Where are the electrons of Pa⁴⁺?

The protactinium ion Pa⁴⁺ has 87 electrons and a fixed nucleus, with H = Σᵢ(−½∇ᵢ² − 91/rᵢ) + W (continuum, nonrelativistic, atomic units), where W sums 1/rᵢⱼ over 3741 pairs. Let n count the electrons within R of the nucleus. Bound ⟨n⟩ in an exact ground state, of energy E, for R = 0.022, 0.075, 0.2, 0.57 and 2.5 bohr.

Bounds are rounded outwards (lower ones down, upper ones up). The gap and percentages come from the printed numbers.

The Hartree–Fock determinant [Rn] 5f ²F° gives E ≤ −25004. So for any number t, a lower bound L on H + tn gives, in the ground state, t⟨n⟩ ≥ L − E ≥ L + 25004. Smearing the 87 electrons to Gaussians of width s lowers their repulsion, and their difference from a screening charge (charges q shaped like exp(−r²/a²)) has a positive Coulomb energy. Dropping that square gives Onsager's inequality W ≥ Σᵢu(rᵢ) − D, with u(r) = maxₛ[Σq erf(r/√(a² + s²))/r − 1/(√(2π)s)] and D = ΣΣqq′/√(π(a² + a′²)). That leaves independent electrons, whose lowest levels we add up. At t = 0, (q, a) = (3.9, 0.024), (15.2, 0.087), (37.9, 0.27), (28.9, 0.87) gives D ≤ 9535.45 (the unrounded sum of self-energies near 253, 1059, 2122, 383 and cross terms near 741, 615, 146, 2292, 567, 1357). At a few radii, with one term for each Gaussian and the smeared electron's self-energy last, adding the terms as rounded:

r | best s | u(r) | screened charge 91 − ru
0.01 | 0.012 | 157 + 194 + 158 + 37 − 33 = 513 | 85.9
0.03 | 0.017 | 111 + 186 + 157 + 37 − 23 = 468 | 77.0
0.1 | 0.036 | 39.0 + 131.8 + 150.2 + 37.3 − 11.1 = 347.2 | 56.3
0.3 | 0.084 | 13.0 + 50.6 + 109.5 + 35.9 − 4.7 = 204.3 | 29.7
1 | 0.30 | 3.90 + 15.20 + 37.88 + 25.31 − 1.33 = 80.96 | 10.0
3 | 1.2 | 1.30 + 5.06 + 12.63 + 9.59 − 0.33 = 28.25 | 6.3

Lower bounds on the filled levels of −½∇² − 91/r + u are 1s² −3641.68, 2s² −636.59, 2p⁶ −617.54, 3s² −162.88, 3p⁶ −153.16, 3d¹⁰ −134.56, 4s² −42.98, 4p⁶ −38.43, 4d¹⁰ −29.82, 4f¹⁴ −17.86, 5s² −11.11, 5p⁶ −9.30, 5d¹⁰ −6.10, 6s² −3.18, 6p⁶ −2.65, 5f −2.41, so E ≥ −15880.57 − 9535.45 ≥ −25417. That gap, 413 or 1.7% of the upper bound's size, gets divided by t, so t can't be small, while a large t distorts the atom.

The term tn is a barrier of radius R for t > 0, which bounds the count from below, and a well for t < 0, which bounds it from above. The screening is refitted each time. The table has the best t tried from a round series, and, if that gives information, a smaller and a larger one.

R | t | L | count
0.022 | 1000 | −23528 | ≥ 1.4
0.022 | 2000 | −21874 | ≥ 1.5
0.022 | 5000 | −18754 | ≥ 1.2
0.022 | −700 | −26885 | ≤ 2.7
0.022 | −1500 | −28734 | ≤ 2.5
0.022 | −3000 | −32879 | ≤ 2.7
0.075 | 150 | −23972 | ≥ 6.8
0.075 | 300 | −22652 | ≥ 7.8
0.075 | 700 | −19892 | ≥ 7.3
0.075 | −150 | −26998 | ≤ 13.3
0.075 | −300 | −28739 | ≤ 12.5
0.075 | −700 | −34301 | ≤ 13.3
0.2 | 70 | −23524 | ≥ 21.1
0.2 | 150 | −21631 | ≥ 22.4
0.2 | 300 | −19232 | ≥ 19.2
0.2 | −50 | −26905 | ≤ 38.1
0.2 | −100 | −28552 | ≤ 35.5
0.2 | −200 | −32350 | ≤ 36.8
0.57 | 20 | −24241 | ≥ 38.1
0.57 | 50 | −22734 | ≥ 45.4
0.57 | 100 | −20941 | ≥ 40.6
0.57 | −20 | −26671 | ≤ 83.4
0.57 | −50 | −28806 | ≤ 76.1
0.57 | −100 | −32918 | ≤ 79.2
2.5 | 20 | −23920 | ≥ 54.2
2.5 | 50 | −22126 | ≥ 57.5
2.5 | 100 | −19823 | ≥ 51.8
2.5 | −700 | −86313 | ≤ 87.6 (no information)

For the barrier of height 150 and radius 0.2, (q, a) = (2.8, 0.02), (9.6, 0.068), (38.9, 0.28), (35.1, 0.85) gives D ≤ 8057.38 and, per electron, the lower bounds 1s² −3552.11, 2s² −538.13, 2p⁶ −521.57, 3s² −109.85, 3p⁶ −95.39, 3d¹⁰ −65.72, 4s² −33.27, 4p⁶ −28.32, 4f¹⁴ −19.17, 4d¹⁰ −19.04, 5s² −8.67, 5p⁶ −6.92, 5d¹⁰ −4.00, 6s² −2.50, 5f⁷ −2.12, so H + tn ≥ −13573.08 − 8057.38 ≥ −21631. Hence ⟨n⟩ ≥ (−21631 + 25004)/150 ≥ 22.4. Keeping the screening of t = 0 would give only 20.7.

For the well of depth 100 and radius 0.2, (q, a) = (4, 0.024), (17.3, 0.093), (33.9, 0.22), (30.7, 0.75) gives D ≤ 10890.22 and, per electron, the lower bounds 1s² −3701.08, 2s² −699.64, 2p⁶ −679.73, 3s² −213.61, 3p⁶ −207.14, 3d¹⁰ −194.40, 4s² −42.38, 4p⁶ −37.51, 4f¹⁴ −30.14, 4d¹⁰ −29.20, 5s² −9.87, 5p⁶ −8.11, 5d¹⁰ −5.24, 6s² −2.89, 5f⁷ −2.43, so H + tn ≥ −17661.25 − 10890.22 ≥ −28552. Hence ⟨n⟩ ≤ (−28552 + 25004)/(−100) ≤ 35.5. Keeping the screening of t = 0 would give only 36.9.

Taking the best rows, and that the count lies between 0 and 87:

R | subshells with ⟨r⟩ < R | determinant's count | certified count | enclosed charge 91 − ⟨n⟩
0.022 | 1s | 2.0 | 1.5 to 2.5 | 88.5 to 89.5
0.075 | 1s 2s 2p | 10.0 | 7.8 to 12.5 | 78.5 to 83.2
0.2 | 1s 2s 2p 3s 3p 3d | 28.1 | 22.4 to 35.5 | 55.5 to 68.6
0.57 | 1s 2s 2p 3s 3p 3d 4s 4p 4d 4f | 60.1 | 45.4 to 76.1 | 14.9 to 45.6
2.5 | 1s 2s 2p 3s 3p 3d 4s 4p 4d 4f 5s 5p 5d 5f 6s 6p | 86.1 | 57.5 to 87.0 | 4.0 to 33.5

The intervals span 50%, 47%, 47%, 51% and 34% of the determinant's counts. On average at most 29.5 electrons lie beyond 2.5 bohr.